Jaynes–Cummings–Hubbard model on the two-leg ladder at filling 2

Each site of the infinite two-leg ladder holds any number of photons a, and one two-level atom with lowering operator σ, so that n = a†a + σ†σ counts excitations. A site has 2 leg bonds and 1 rung bond.
H = −Σ_leg K_ij − ¼ Σ_rung K_ij + Σ u_i, with K_ij = a_i†a_j + h.c. and u = −20σ†σ − 40(a†σ + σ†a).
Bound e, the lowest energy per site at mean density ⟨n⟩ = 2.

Bounds and percentage ranges are rounded outwards (lower ends down, upper ends up), and the tail's coefficients down. Gaps and other percentages come from the printed numbers.

Anderson's bound writes H as a sum of overlapping cluster Hamiltonians h, each at least its lowest level. A chemical potential handles the density: replacing u by v = u + 16n shifts e by 32. Each h conserves N = Σ n, so small N can be diagonalized (levels at or near the minimum are rounded down, to certified floors). For the tail of large N, h is bounded by a sum of one-site floors, since ±K_ij ≤ n_i + n_j, and a tangent to the lower polariton, −10 − √(100 + 1600n), gives u ≥ −8649/166 − (800/83)n.
A leg bond has h = −K₁₂ + (4/9)(v₁ + v₂). For N = 0…7 the lowest levels are 0, −16.043, −31.383, −32.818, −33.3957, −33.201, −32.453, −31.279. For whole n the floor is (455/249)n − 1922/83 ≥ 1.8n − 1922/83 on each end, so h ≥ 1.8N − 3844/83, which is at least −31.9133 from N = 8 on.
A rung bond has 1/4 times the h of a leg bond.
So e ≥ −32 − 33.3957 + 1/2 × (−8.349) ≥ −69.571.

For the star of bonds around a site, let h be 0.58u + 9.27n at the centre, plus the mean of 0.34u + 5.93n − K over its 2 leg neighbours, plus 0.08u + 1.39n − 0.125K for its rung neighbour. For N = 0…10 the lowest levels are 0, −20.453, −26.247, −31.992, −34.704, −35.652, −36.04, −36.1617, −36.13, −35.956, −35.662, and none is below −35.274 from there to N = 32. For whole n the floor is 2.5546n − 30.22 ≥ 0.49n − 30.22 on the centre, 0.82644n − 8.8575 ≥ 0.49n − 8.8575 on each of 2 tips and 0.49391n − 4.1682 ≥ 0.49n − 4.1682 on one tip, so h ≥ 0.49N − 52.1032, which is at least −35.9332 from N = 33 on. The stars add up to H with u replaced by u + 16.59n, so e ≥ −33.18 − 36.1617 ≥ −69.342.

Trial states bound e from above. The best Gutzwiller product of one-site states that was found has probabilities P(0), P(1), … ≈ <0.001, 0.249, 0.531, 0.192, 0.026, 0.002, <0.001, … with |⟨a⟩| = 1.07 and |⟨σ⟩| = 0.37. From its unrounded amplitudes, on-site energy −66.4539 and hopping −2.579 give e ≤ −69.032. Products of clusters of 2 sites, holding 1/2 of the leg bonds, give −69.073. Matrix-product states of bond dimension 2, 4, 8 and 12 give −69.087, −69.138, −69.143 and −69.145.

In the table, a cluster's bonds first have equal weights within a class, each with its share of its ends. Then each u, n and bond gets its own weight. The chemical potential is optimized for every entry. Sectors up to the listed N (lower for a row's smaller clusters) are certified one by one, on symmetric states, which hold the lowest level by Perron–Frobenius. An asterisk means that the tail's floor is reached, so a higher N could do better. Gaps from the reweighted bounds to −69.145 are relative to T = 2.62, the size of the hopping energy in the matrix-product state.
clusters | sites | N ≤ | states in the largest sector | e ≥ (equal) | e ≥ (reweighted) | gap | seconds
bonds | 2, 2 | 18 | 37 | −69.571 | −69.571 | 16% | 0.2
pairs of adjacent bonds of one class + rung bonds | 3, 2 | 19 | 742 | −69.400 | −69.390 | 9.4% | 2
stars | 4 | 34 | 53653 | −75.894* | −69.304* | 6.1% | 66
4-rings | 4 | 16 | 2776 | −69.392 | −69.392 | 9.4% | 0.7

For the stars, leaving the weights of n or of u unoptimized gives −69.471 or −69.373. With all weights free, also making equivalent sites agree on every P(n) up to n = 5 gives −69.285. Thus −69.285 ≤ e ≤ −69.145, and the Gutzwiller bound is too high by 4.3% to 9.7% of T.

With the hopping scaled by s, using reweighted pairs of adjacent bonds of one class + rung bonds:
s | e ≥ | Gutzwiller e ≤
1/4 | −67.625 | −67.453
1/2 | −68.107 | −67.836
3/4 | −68.723 | −68.405
5/4 | −70.083 | −69.689
3/2 | −70.791 | −70.363
2 | −72.237 | −71.746
As e is concave in s, the true hopping energy at s = 1 is at least (−72.237 + 69.145)/1 = −3.092 and at most (−69.145 + 68.107)/0.5 = −2.076.